A particle in a convex heptagon

The vertices are A(0, 0), B(8, 1), C(8, 5), D(7, 7), E(6, 8), F(4, 7) and G(1, 4). Bound the lowest eigenvalue λ of the continuum −∇² with hard walls.

Bounds are rounded outwards (lower ones down, upper ones up), and mean energies are rounded up. Gaps and errors come from the printed bounds.

Each side has a linear function d that vanishes on it, and a point's distance from it is d/|∇d|.

side | function | length | value at (5, 4) | length/distance
AB | d₁ = 8y − x | √65 | 27 | 65/27
BC | d₂ = 8 − x | 4 | 3 | 4/3
CD | d₃ = 21 − 2x − y | √5 | 7 | 5/7
DE | d₄ = 14 − x − y | √2 | 5 | 2/5
EF | d₅ = x + 10 − 2y | √5 | 7 | 5/7
FG | d₆ = x + 3 − y | 3√2 | 4 | 3/2
GA | d₇ = 4x − y | √17 | 16 | 17/16

The area is S = 43, the perimeter P = 26.314, and the last column adds up to Q = 8.1318. As d₁ + 7d₂ + 8d₆ = 80, the inradius is R ≤ 80/(√65 + 7 + 8√2) ≤ 3.034. With j = 2.4048255… the first zero of J₀, the classical inequalities for convex regions give:

name | inequality | bound
Hersch | λ ≥ (π/2R)² | 0.2680
Makai | λ ≥ (πP/4S)² | 0.2310
Faber–Krahn | λ ≥ πj²/S | 0.4225
Pólya–Szegő | λ ≤ j²Q/2S | 0.5469
Pólya | λ ≤ (πP/2S)² | 0.9241

Next, |∇ψ|² = (∂yψ)² + (∂xψ)². The longest chords in these directions are (29/4)×(0, 1) (between E and (6, 3/4)) and (31/4)×(1, 0) (between B and (1/4, 1)). On a chord t×v, the squared derivative along v costs at least π²/t², so λ ≥ π²(16/841 + 16/961) ≥ 0.3520.

Barta's bound is the infimum of −∇²φ/φ for a positive φ. With φ = d₁^0.9 d₂^0.8 d₃^0.2 d₄^0.3 d₅^0.6 d₆^0.4 d₇^0.6 that ratio is

5.85/d₁² + 0.16/d₂² + 0.8/d₃² + 0.42/d₄² + 1.2/d₅² + 0.48/d₆² + 4.08/d₇² − 1.44/(d₁d₂) + 2.16/(d₁d₃) + 3.78/(d₁d₄) + 18.36/(d₁d₅) + 6.48/(d₁d₆) + 12.96/(d₁d₇) − 0.64/(d₂d₃) − 0.48/(d₂d₄) + 0.96/(d₂d₅) + 0.64/(d₂d₆) + 3.84/(d₂d₇) − 0.36/(d₃d₄) + 0.16/(d₃d₆) + 1.68/(d₃d₇) − 0.36/(d₄d₅) + 1.08/(d₄d₇) − 1.44/(d₅d₆) − 4.32/(d₅d₇) − 2.4/(d₆d₇).

Exact Bernstein coefficients on 19 triangles show it to be at least 0.339. At (4.7, 4.1), where d = (28.1, 3.3, 7.5, 5.2, 6.5, 3.6, 14.7), it is 0.3400. This bound is below Faber–Krahn's.

Crouzeix–Raviart elements prove λ₂ ≥ 1.01, so Temple's bound is mean − variance/(1.01 − mean). The trial states are d₁d₂d₃d₄d₅d₆d₇ times a polynomial. The mean energy and variance below belong to the polynomial that is best for Temple, and Rayleigh's upper bound has its own.

degree | terms | mean | variance | Temple | Rayleigh | gap/Rayleigh | time
0 | 1 | 0.8585 | 0.971 | no bound | 0.8585 | – | 6 ms
1 | 3 | 0.6028 | 0.156 | 0.2196 | 0.5797 | 62% | 9 ms
2 | 6 | 0.5593 | 0.13423 | 0.2614 | 0.5286 | 51% | 10 ms
4 | 15 | 0.5621 | 0.11519 | 0.3049 | 0.4964 | 39% | 20 ms
6 | 28 | 0.5533 | 0.09316 | 0.3493 | 0.4864 | 28% | 20 ms
8 | 45 | 0.5473 | 0.07715 | 0.3805 | 0.4827 | 21% | 40 ms

Lehmann–Goerisch with 1026 quintic finite-element functions gives 0.4796529 ≤ λ ≤ 0.4796531. Measured from the latter, Temple's error at degree 8 is about 33 times Rayleigh's. At F, with 161.6°, ψ grows as r^1.11, but these polynomials as r².